Temple–Kato bounds from the top down for a well between two plateaus

(a) A particle on the line has H = −d²/dx² + V with V = 12 tanh⁴x + 2 tanh x (ħ²/2m = 1). E₀ < E₁ < … are its levels. Starting from a crude lower bound on E₂, enclose E₁ and then E₀.
(b) As in (a), with V = 60 tanh⁴x + 2 tanh x.

Bounds are rounded outwards (lower ones down, upper ones up), and energy variances are rounded up. Gaps and percentages come from the rounded numbers as printed.

(a) Put t = tanh x ∈ (−1, 1), so that t′ = 1 − t² and V = 12t⁴ + 2t, which tends to 10 on the left and 14 on the right.

Let E₂ mean the edge of the continuum if there is no third level. The Rosen–Morse potential V₀ = 63t²/4 + 7t/4 has levels eₙ = 63/4 − (7/2 − n)² − (49/64)/(7/2 − n)² while 7/2 − n > √14/4, and a continuum from 14. Since
  V − V₀ + 27/5 = 12t⁴ − 63t²/4 + t/4 + 27/5 = 12(t² − 2/3)² + (1/4)(t + 1/2)² + 1/240 ≥ 0
min–max gives E₂ ≥ 1895/144 − 27/5 = 5587/720 > 23/3.

Write η for a state's mean energy and σ² for its variance. For χ = (1/4 + t)φ with φ = e^(−x/2) sech²x, (H − 6)χ = (12t⁵ + 3t⁴ − 12t³ − 5t²/2 + 7t/4 − 1/16)φ. Averaging over the normalized φ², (n + 4)⟨tⁿ⁺¹⟩ = n⟨tⁿ⁻¹⟩ − ⟨tⁿ⟩, so ⟨t⟩ = −1/4, ⟨t²⟩ = 1/4, ⟨t³⟩ = −1/8, ⟨t⁴⟩ = 1/8, ⟨t⁵⟩ = −5/64, ⟨t⁶⟩ = 5/64, ⟨t⁷⟩ = −7/128, ⟨t⁸⟩ = 7/128, ⟨t⁹⟩ = −21/512 and ⟨t¹⁰⟩ = 21/512. Then
  ‖χ‖² = ⟨t² + t/2 + 1/16⟩ = 1/4 − 1/8 + 1/16 = 3/16
  (χ, (H − 6)χ) = ⟨12t⁶ + 6t⁵ − 45t⁴/4 − 11t³/2 + 9t²/8 + 3t/8 − 1/64⟩ = 15/16 − 15/32 − 45/32 + 11/16 + 9/32 − 3/32 − 1/64 = −5/64
  ‖(H − 6)χ‖² = ⟨144t¹⁰ + 72t⁹ − 279t⁸ − 132t⁷ + 171t⁶ + 69t⁵ − 289t⁴/8 − 29t³/4 + 27t²/8 − 7t/32 + 1/256⟩ = 189/32 − 189/64 − 1953/128 + 231/32 + 855/64 − 345/64 − 289/64 + 29/32 + 27/32 + 7/128 + 1/256 = 45/256
so η₁ = 6 + (−5/64)/(3/16) = 67/12 and σ₁² = (45/256)/(3/16) − (5/12)² = 55/72. As (H − E₁)(H − 23/3) ≥ 0, E₁ ≥ 67/12 − (55/72)/(23/3 − 67/12) = 313/60 > 5.216.

Now E₁ ≥ 26/5 serves in Temple's inequality for the lowest level. For ψ = φ = e^(−x/2) (sech x)^(5/2), (H − 9/4)ψ = (12t⁴ − 35t²/4 − t/2)φ. Averaging over the normalized φ², (n + 5)⟨tⁿ⁺¹⟩ = n⟨tⁿ⁻¹⟩ − ⟨tⁿ⟩, so ⟨t⟩ = −1/5, ⟨t²⟩ = 1/5, ⟨t³⟩ = −3/35, ⟨t⁴⟩ = 3/35, ⟨t⁵⟩ = −1/21, ⟨t⁶⟩ = 1/21 and ⟨t⁸⟩ = 1/33. Then
  (ψ, (H − 9/4)ψ) = ⟨12t⁴ − 35t²/4 − t/2⟩ = 36/35 − 7/4 + 1/10 = −87/140
  ‖(H − 9/4)ψ‖² = ⟨144t⁸ − 210t⁶ − 12t⁵ + 1225t⁴/16 + 35t³/4 + t²/4⟩ = 48/11 − 10 + 4/7 + 105/16 − 3/4 + 1/20 = 4913/6160
so η = 9/4 − 87/140 = 57/35 and σ² = 4913/6160 − (87/140)² < 0.412. Thus E₀ ≥ 57/35 − 0.412/(26/5 − 57/35) = 66203/43750 > 1.513.

Since E₀ ≤ 57/35, also (H − 57/35)(H − E₁) ≥ 0, and χ gives Kato's E₁ ≤ 67/12 + (55/72)/(67/12 − 57/35) = 3489/604 < 5.777.

So 1.513 ≤ E₀ ≤ 1.629, a gap of 5.5% of the zero-point energy (2.12). Numerically (uncertified) E₀ ≈ 1.5959. On the same scale the lower bound misses it by 3.9%, and the upper by 1.6%. The interval 5.216 ≤ E₁ ≤ 5.777, around the numerical 5.5769, is 14% of the numerical spacing.

(b) Put t = tanh x ∈ (−1, 1), so that t′ = 1 − t² and V = 60t⁴ + 2t, which tends to 58 on the left and 62 on the right.

The Rosen–Morse potential V₀ = 42t² + 2t has levels eₙ = 42 − (6 − n)² − 1/(6 − n)² while 6 − n > 1, and a continuum from 40. Since
  V − V₀ + 59/8 = 60t⁴ − 42t² + 59/8 = 60(t² − 7/20)² + 1/40 ≥ 0
min–max gives E₂ ≥ 415/16 − 59/8 = 297/16 > 37/2.

For χ = tφ with φ = (sech x)^(9/2), (H − 12)χ = (60t⁵ − 143t³/4 + 2t² + 7t/2)φ. Averaging over the normalized φ², (n + 9)⟨tⁿ⁺¹⟩ = n⟨tⁿ⁻¹⟩, so ⟨t²⟩ = 1/10, ⟨t³⟩ = 0, ⟨t⁴⟩ = 1/40, ⟨t⁵⟩ = 0, ⟨t⁶⟩ = 1/112, ⟨t⁷⟩ = 0, ⟨t⁸⟩ = 1/256 and ⟨t¹⁰⟩ = 1/512. Then
  ‖χ‖² = ⟨t²⟩ = 1/10
  (χ, (H − 12)χ) = ⟨60t⁶ − 143t⁴/4 + 2t³ + 7t²/2⟩ = 15/28 − 143/160 + 7/20 = −9/1120
  ‖(H − 12)χ‖² = ⟨3600t¹⁰ − 4290t⁸ + 240t⁷ + 27169t⁶/16 − 143t⁵ − 985t⁴/4 + 14t³ + 49t²/4⟩ = 225/32 − 2145/128 + 27169/1792 − 197/32 + 49/40 = 4511/8960
so η₁ = 12 + (−9/1120)/(1/10) = 1335/112 and σ₁² = (4511/8960)/(1/10) − (9/112)² < 5.03. As (H − E₁)(H − 37/2) ≥ 0, E₁ ≥ 1335/112 − 5.03/(37/2 − 1335/112) > 11.15.

Now E₁ ≥ 11 serves in Temple's inequality for the lowest level. For ψ = φ = (sech x)^(9/2), (H − 9/2)ψ = (60t⁴ − 99t²/4 + 2t)φ. With ⟨t⟩ = 0 as well,
  (ψ, (H − 9/2)ψ) = ⟨60t⁴ − 99t²/4 + 2t⟩ = 3/2 − 99/40 = −39/40
  ‖(H − 9/2)ψ‖² = ⟨3600t⁸ − 2970t⁶ + 240t⁵ + 9801t⁴/16 − 99t³ + 4t²⟩ = 225/16 − 1485/56 + 9801/640 + 2/5 = 14599/4480
so η = 9/2 − 39/40 = 141/40 and σ² = 14599/4480 − (39/40)² < 2.31. Thus E₀ ≥ 141/40 − 2.31/(11 − 141/40) = 38463/11960 > 3.21.

Since E₀ ≤ 141/40, also (H − 141/40)(H − E₁) ≥ 0, and χ gives Kato's E₁ ≤ 1335/112 + 5.03/(1335/112 − 141/40) < 12.52.

So 3.21 ≤ E₀ ≤ 3.53, a gap of 8.6% of the zero-point energy (3.73). Numerically (uncertified) E₀ ≈ 3.425. On the same scale the lower bound misses it by 5.8%, and the upper by 2.8%. The interval 11.15 ≤ E₁ ≤ 12.52, around the numerical 11.791, is 16% of the numerical spacing.